How much do the electrons of Ru⁴⁰⁺ repel?

Ru⁴⁰⁺ (beryllium-like ruthenium) has 4 electrons and a fixed nucleus, with H = Σᵢ(−½∇ᵢ² − 44/rᵢ) + W (continuum, nonrelativistic, atomic units), where W sums 1/rᵢⱼ over 6 pairs. Bound ⟨W⟩ and ⟨Σ1/rᵢ⟩ in an exact ground state, of energy E.

Bounds are rounded outwards (lower ones down, upper ones up). The gap and percentages come from the printed numbers.

The Hartree–Fock determinant 1s² 2s² ¹S gives E ≤ −2351.6. So for any number t, a lower bound L on H + tW gives, in the ground state, t⟨W⟩ ≥ L − E ≥ L + 2351.6. Smearing the 4 electrons to Gaussians of width s lowers their repulsion, and their difference from a screening charge (charges q shaped like exp(−r²/a²)) has a positive Coulomb energy. Dropping that square gives Onsager's inequality W ≥ Σᵢu(rᵢ) − D, with u(r) = maxₛ[Σq erf(r/√(a² + s²))/r − 1/(√(2π)s)] and D = ΣΣqq′/√(π(a² + a′²)). That leaves independent electrons, whose lowest levels we add up. At t = 0, (q, a) = (1.83, 0.039), (2.13, 0.14) gives D ≤ 77.45 (the unrounded sum of self-energies near 34.3, 12.9 and a cross term near 30.3). At a few radii, with one term for each Gaussian and the smeared electron's self-energy last, adding the terms as rounded:

r | best s | u(r) | screened charge 44 − ru
0.02 | 0.029 | 40.2 + 16.7 − 13.8 = 43.1 | 43.1
0.05 | 0.041 | 28.9 + 15.9 − 9.7 = 35.1 | 42.2
0.1 | 0.068 | 17.0 + 13.6 − 5.9 = 24.7 | 41.5
0.2 | 0.12 | 8.9 + 9.3 − 3.3 = 14.9 | 41.0

Lower bounds on the filled levels of −½∇² − 44/r + u are 1s² −928.68, 2s² −220.53, so E ≥ −2298.42 − 77.45 ≥ −2375.9. That gap, 24.3 or 1.0% of the upper bound's size, gets divided by t, so t can't be small, while a large t distorts the atom.

The ground state's kinetic energy is |E| (virial theorem), so rescaling it gives the sharper 2|E| − t⟨W⟩ ≤ 2√(|E||L|). As |E| − √(|E||L|) grows with |E| here, 2351.6 may stand for |E|. The table shows both versions.

t | L | ⟨W⟩, plain | ⟨W⟩, rescaled
−1 | −2420.0 | ≤ 68.4 | ≤ 68.0
−0.95 | −2417.9 | ≤ 69.8 | ≤ 69.4
−0.7 | −2406.8 | ≤ 78.9 | ≤ 78.4
−0.5 | −2397.9 | ≤ 92.6 | ≤ 92.2
−0.2 | −2384.7 | ≤ 165.5 | ≤ 165.0
1.5 | −2311.2 | ≥ 26.9 | ≥ 27.0
3 | −2248.4 | ≥ 34.4 | ≥ 34.7
5 | −2167.6 | ≥ 36.8 | ≥ 37.5
7 | −2090.4 | ≥ 37.3 | ≥ 38.4
10 | −1982.0 | ≥ 36.9 | ≥ 38.5
15 | −1826.8 | ≥ 34.9 | ≥ 37.1

At t = −1, the repulsion is gone, and L = −44²(2/2 + 2/8). Hence ⟨W⟩ ≤ 2(2351.6 − √(2351.6 × 2420.0))/(−1) ≤ 68.0.

At t = 10, with u and D multiplied by 11, (q, a) = (1.9, 0.044), (2.02, 0.19) gives 11D ≤ 698.56 (the unrounded sum of self-energies near 360, 94.2 and a cross term near 244) and, per electron, the lower bounds 1s² −595.62, 2s² −46.07, so H + tW ≥ −1283.38 − 698.56 ≥ −1982.0. Hence ⟨W⟩ ≥ 2(2351.6 − √(2351.6 × 1982.0))/10 ≥ 38.5.

So 38.5 ≤ ⟨W⟩ ≤ 68.0, around the determinant's 67.5. The width is 44% of that value and 1.2 times the energy gap, and rescaling removed 5.1% of the plain interval. The virial theorem also gives 44⟨Σ1/rᵢ⟩ = ⟨W⟩ + 2|E|, so ⟨Σ1/rᵢ⟩ is between (38.5 + 4703.2)/44 ≥ 107.76 and (68.0 + 4751.8)/44 ≤ 109.55. The determinant has 2 × 43.646 + 2 × 10.568 ≈ 108.43, subshell by subshell. The ratio of repulsion to nuclear attraction, ⟨W⟩/(⟨W⟩ + 2|E|), lies between 0.008 and 0.015.